The order of the levels of the arctan-regularized Coulomb potential

In the continuum in three dimensions, H = −½∇² + V(r) in atomic units, with V(r) = −arctan(0.05r)/r. A level's label starts with its number of radial nodes plus ℓ + 1. In what order do the lowest levels come, and how short a proof does each step have?

Bounds are rounded outwards (lower ones down, upper ones up), and each staircase's heights away from the curve that it bounds, sometimes with an extra margin. Gaps between levels come from the printed numbers.

At a fixed energy ε, w = √r times the radial function obeys w″ = Qw in the variable ln r, with Q = (ℓ + ½)² + 2r²(V − ε). By Sturm's theorem its zeros count the sector's levels below ε, and raising Q can only remove zeros. So a staircase above Q can prove that one level is below ε, and a staircase below Q that the next is above. The table lists consecutive levels from a validated integration, with the running number of states, not counting spin. It then gives the gap to the next level, between the middles of their intervals and relative to the lower one's binding energy, a separating ε, and the fewest steps found for the two staircases, with at most 60 each and round radii.

level | E between | states | gap | ε | steps
1s | −0.03863 and −0.03862 | 1 | 16% | −0.036 | 8 + 3
2p | −0.03243 and −0.03242 | 4 | 13% | −0.0312 | 12 + 7
2s | −0.02828 and −0.02827 | 5 | 3.8% | −0.0277 | 45 + 16
3d | −0.02721 and −0.02720 | 10 | 11% | −0.026 | 10 + 10
3p | −0.02426 and −0.02425 | 13 | 5.8% | −0.0233 | 21 + 14
4f | −0.02285 and −0.02284 | 20 | 5.9% | −0.0224 | 20 + 31
3s | −0.021502 and −0.021501 | 21 | 3.4% | – | none found
4d | −0.020769 and −0.020768 | 26 | 7.4% | −0.0197 | 15 + 10
5g | −0.01923 and −0.01922 | 35 | – | – | –

Two of these pairs of staircases are written out below. On a step of height ±k², let a be k times its length in ln r. Then y = w′/w becomes k(y + k tanh a)/(k + y tanh a) for +k², and k(y − k tan a)/(k + y tan a) for −k². A finite first step starts w at y = k, and the last step adds a zero if it's entered with y < −k. A wall is an infinitely high step, which starts w at zero or ends the count. Each row gives the radius where a step ends, its height (proved in interval arithmetic), a, the new y and the zeros so far. The proof itself uses unrounded a and y.

For 3d < −0.026, Q = 6.25 + 0.052r² − 2r arctan(0.05r), and a staircase above Q must give at least one zero:
r | height | a | y | zeros
11 | 6.26 | – | 2.502 | 0
15 | 1.48 | 0.3773 | 1.689 | 0
18.5 | −1.35 | 0.2437 | 1.028 | 0
22 | −3.57 | 0.3274 | 0.3263 | 0
32 | −5.23 | 0.8569 | −1.986 | 0
36 | −2.94 | 0.2020 | −3.064 | 0
41 | 2.08 | 0.1876 | −4.614 | 0
48 | 13.17 | 0.5720 | −7.987 | 0
63 | 53.45 | 1.988 | 18.09 | 1
∞ | wall | – | – | 1

For 3p > −0.026, Q = 2.25 + 0.052r² − 2r arctan(0.05r), and a staircase below Q must give at most one zero:
r | height | a | y | zeros
5.2 | 1 | – | 1.000 | 0
7.8 | −0.4 | 0.2564 | 0.5897 | 0
9.8 | −1.7 | 0.2976 | 0.1666 | 0
12.5 | −3.6 | 0.4617 | −0.7449 | 0
15.5 | −5.7 | 0.5136 | −2.538 | 0
36 | −10.3 | 2.704 | −0.7583 | 1
42 | −7 | 0.4078 | −2.170 | 1
49 | −0.7 | 0.1290 | −3.434 | 1
64 | 11.1 | 0.8898 | −3.988 | 1
∞ | 52.9 | – | k ≈ 7.273 | 1

For 4d < −0.0197, Q = 6.25 + 0.0394r² − 2r arctan(0.05r), and a staircase above Q must give at least two zeros:
r | height | a | y | zeros
8.7 | 6.3 | – | 2.510 | 0
11.5 | 2.1 | 0.4043 | 1.842 | 0
13.5 | −0.5 | 0.1134 | 1.358 | 0
15.5 | −2.5 | 0.2184 | 0.8461 | 0
17.5 | −4.7 | 0.2631 | 0.2373 | 0
19.5 | −6.8 | 0.2822 | −0.5054 | 0
22 | −8.9 | 0.3599 | −1.739 | 0
32 | −11.3 | 1.260 | 20.05 | 1
44 | −18.1 | 1.355 | 0.02932 | 1
49 | −15.1 | 0.4182 | −1.692 | 1
54 | −10.1 | 0.3088 | −3.260 | 1
60 | −1.7 | 0.1374 | −5.256 | 1
68 | 13.8 | 0.4650 | −9.446 | 1
88 | 74.3 | 2.222 | 14.57 | 2
∞ | wall | – | – | 2

For 5g > −0.0197, Q = 20.25 + 0.0394r² − 2r arctan(0.05r), and a staircase below Q must give no zeros:
r | height | a | y | zeros
18.5 | 6.11 | – | 2.472 | 0
22.5 | 2.2 | 0.2903 | 1.966 | 0
25.5 | −0.33 | 0.07190 | 1.544 | 0
28.5 | −2.41 | 0.1727 | 1.085 | 0
32 | −4.19 | 0.2371 | 0.5232 | 0
47 | −5.42 | 0.8949 | −1.859 | 0
53 | −2.56 | 0.1922 | −2.805 | 0
60 | 2.66 | 0.2023 | −3.776 | 0
72 | 12.2 | 0.6368 | −4.621 | 0
∞ | 37.32 | – | k ≈ 6.109 | 0